Closed-walk bounds for the Γ-matrix Kitaev model on a five-coordinated tetragonal net, K = (1, 1, 1)

Spins 3/2, each with five anticommuting Hermitian matrices Γ that square to 1, sit on an infinite five-coordinated tetragonal net. Its 3D cell has eight sites (A1 to A8), and A8(0,−1,−1) is A8 shifted by (0,−1,−1) cells. Each cell's 20 bonds form three symmetry classes:
class 1, K₁ = 1: A1–A5, A1–A8(0,−1,−1), A2–A6(−1,0,−1), A2–A7, A3–A6, A3–A7(1,0,−1), A4–A5(0,1,−1), A4–A8 (making chains)
class 2, K₂ = 1: A1–A6(−1,0,0), A2–A8(0,0,−1), A3–A5(0,0,−1), A4–A7(1,0,0) (making dimers)
class 3, K₃ = 1: A1–A2, A1–A3, A2–A4, A3–A4, A5–A6, A5–A7(1,−1,0), A6–A8(1,−1,0), A7–A8 (making squares)
A site uses a different Γ for each of its bonds in H = Σ K ΓᵢΓⱼ. Bound the ground-state energy per site, e, without assuming a flux sector.

Bounds are rounded outwards (lower ones down, upper ones up), and any percentage after “over” down. Gaps come from the printed bounds.

Kitaev's mapping turns H into free Majorana fermions with conserved bond signs uᵢⱼ = −uⱼᵢ = ±1. For the best signs, e = −⟨|ε|⟩/2, averaged over the eigenvalues ε of Mᵢⱼ = iKuᵢⱼ. Row sums show |ε| ≤ 5. The moments μₙ = ⟨εⁿ⟩ count closed walks, and odd loops cancel against their reverses. Let w₁, w₂ be the mean product of iu around these loops, from −1 (π flux) to 1:
w₁: A1–A3–A6–A5, four squares a cell
w₂: A1–A2–A4–A3, two squares a cell
With ΣK² = 5 at A1,
  μ₂ = 5
  μ₄ = 45 + 4w₁ + 2w₂
  μ₆ = 485 + 96w₁ + 48w₂ + 66v
where −1 ≤ v ≤ 1 averages the 44 further loops a cell that 6 steps can trace.

Cauchy–Schwarz gives e ≥ −√μ₂/2 ≥ −1.1181. An even polynomial that touches t = |ε| from above at 2 and 3 uses more:
  1116 + 583t² − 32t⁴ + t⁶ − 1500t = (t − 2)²(t − 3)²(31 + 10t + t²) ≥ 0.
Averaging gives 1500⟨|ε|⟩ ≤ 3076 − 32w₁ − 16w₂ + 66v, which is at most 3190, at w₁ = −1, w₂ = −1 and v = 1. So e ≥ −319/300 > −1.0634.

For a trial sector, take u = 1 along each bond as listed, but −1 on A1–A8(0,−1,−1), A2–A6(−1,0,−1), A2–A4 and A5–A6, repeated in every cell. Then w₁ = −1 and w₂ = −1, and this sector has μ₄ = 39 and μ₆ = 383. Hölder's inequality gives e ≤ −√(μ₂³/μ₄)/2 ≤ −0.8951, and polynomials under |ε| of degree 8 and 32 give −1.0115 and −1.0413. An uncertified band sum is −1.0418.

Any even polynomial above |ε| on [0, 5] bounds e from below once every loop is given its worst flux. A linear program picks one of each degree, and Sturm's theorem checks it. The last two columns describe the uncertified optimum, and like the gap they use the loop relations.
degree | loop types | e ≥ | with loop relations | relative gap to −1.0413 | touches at t | w₁, w₂
2 | 0 | −1.1181 | −1.1181 | 7.4% | 2.2 | –
4 | 2 | −1.0864 | −1.0864 | 4.3% | 2.1, 5.0 | −1, −1
6 | 8 | −1.0591 | −1.0510 | 0.93% | 1.6, 3.3 | −1, −1
8 | 46 | −1.0591 | −1.0491 | 0.75% | 1.6, 3.2, 5.0 | −1, −1
10 | 381 | −1.0591 | −1.0446 | 0.32% | 1.4, 2.5, 3.5 | −0.99, −0.99
The 8732 loop relations at degree 10 are among the linear inequalities that follow when two loops' signs fix that of a third.

The best lower bound is the table's entry for degree 10 with loop relations, from a separate polynomial that isn't printed. So −1.0446 ≤ e ≤ −1.0413. At degree 10 with the loop relations, w₁ ≥ −0.81 would force e ≥ −1.0411, so over 90% of those squares have π flux; and w₂ ≥ −0.77 would force e ≥ −1.0410, so over 88% of those squares have π flux.